Two electrons in an oblate quantum dot

Two electrons in a trap with frequencies 1, 1 and 1.8 have the relative Hamiltonian H = p² + ¼[x² + y² + 3.24z²] + λ/r on ℝ³, in oscillator units, with λ = 9. E₁ ≤ E₂ ≤ … are its triplet levels that are even in z, with angular momentum 1 about that axis.

Bounds, including ρ, are rounded outwards (lower ones down, upper ones up). Gaps come from the printed numbers.

At λ = 0, the levels 1.8(i + ½) + (j + 1), with i even and j = 1, 3, …, begin with 2.9 at (0, 1), 4.9 at (0, 3), 6.5 at (2, 1), 6.9 at (0, 5), 8.5 at (2, 3), 8.9 at (0, 7), 10.1 at (4, 1), 10.5 at (2, 5) and 10.9 at (0, 9). The tangent 9/r ≥ 13.5/2.9 − 4.5r²/2.9³ takes 0.73804 off each squared trap frequency, leaving modes 1.5818 and 0.5118. So E₁ ≥ 6.469 from 4.6552 + 0.5 × 1.5818 + 2 × 0.5118 and E₂ ≥ 7.493 from 4.6552 + 0.5 × 1.5818 + 4 × 0.5118.

Trial functions are rᵏ Y(l, m = 1) exp(−0.325r²), with θ the angle from the z axis and |l| ≤ k ≤ D. H sends rᵏ to [l(l + 1) − k(k + 1)]rᵏ⁻² + λrᵏ⁻¹ + (1.3k + 1.95)rᵏ + (−0.1725 + 0.56 cos²θ)rᵏ⁺², and between l = 1, 3 and 5, cos²θ has diagonal 1/5, 7/15, 19/39 and couplings √(8/175) and √(40/693).

Levels rise with λ, and if Eₙ₊₁ ≥ ρ, a state with mean η < ρ and variance σ² proves Eₙ ≥ η − σ²/(ρ − η). So start from E₉ ≥ 10.9, and raise λ while the Ritz value of E₈ (D = 28) stays under that.
λ | Ritz values just below η | η − σ²/(ρ − η) | from here on
1 | 7.33, 8.87, 9.30, 10.48 | 10.8374 − (5.3×10⁻¹¹)/(10.9 − 10.8374) | E₈ ≥ 10.837
1.75 | 7.24, 7.64, 9.14, 9.59 | 10.7617 − (2.0×10⁻¹³)/(10.837 − 10.7617) | E₇ ≥ 10.761
4.5 | 6.89, 8.33, 8.76, 10.11 | 10.6370 − (2.4×10⁻¹¹)/(10.761 − 10.6370) | E₆ ≥ 10.636
5.75 | 5.64, 7.40, 8.80, 9.24 | 10.5292 − (4.5×10⁻¹³)/(10.636 − 10.5292) | E₅ ≥ 10.529
9 | 6.90, 8.62, 9.96 | 10.4255 − (2.5×10⁻¹²)/(10.529 − 10.4255) | E₄ ≥ 10.425

At λ = 9, take ρ = 10.425. On the lowest three Ritz vectors, each negative eigenvalue μ of H − ρ against (H − ρ)² gives one of Lehmann's lower bounds ρ + 1/μ, from E₃ down. E₁'s gap is relative to its Coulomb shift 4.00.
D | functions | E₃ | E₂ | E₁ | σ² for E₁ | gap | time
4 | 6 | [7.63, 10.54] | [6.69, 9.19] | ≤ 6.971 | 0.31 | – | 9 ms
6 | 12 | [8.83, 10.07] | [8.39, 8.71] | [6.895, 6.910] | 0.041 | 0.38% | 10 ms
8 | 20 | [9.78, 9.98] | [8.588, 8.632] | [6.9033, 6.9044] | 0.0037 | 0.028% | 10 ms
12 | 42 | [9.9607, 9.9621] | [8.62175, 8.62212] | [6.9040063, 6.9040105] | 1.5×10⁻⁵ | 0.00011% | 30 ms
16 | 72 | [9.9620370, 9.9620406] | [8.6220646, 8.6220662] | [6.904009492, 6.904009503] | 3.4×10⁻⁸ | 2.8×10⁻⁷% | 40 ms
For E₁ alone, ρ = 7.493 would have served too. E₁'s trial state has weights 0.8661, 0.1226, 0.0106, 0.0007 in l = 1, 3, 5, 7, and under 0.0001 in each other l.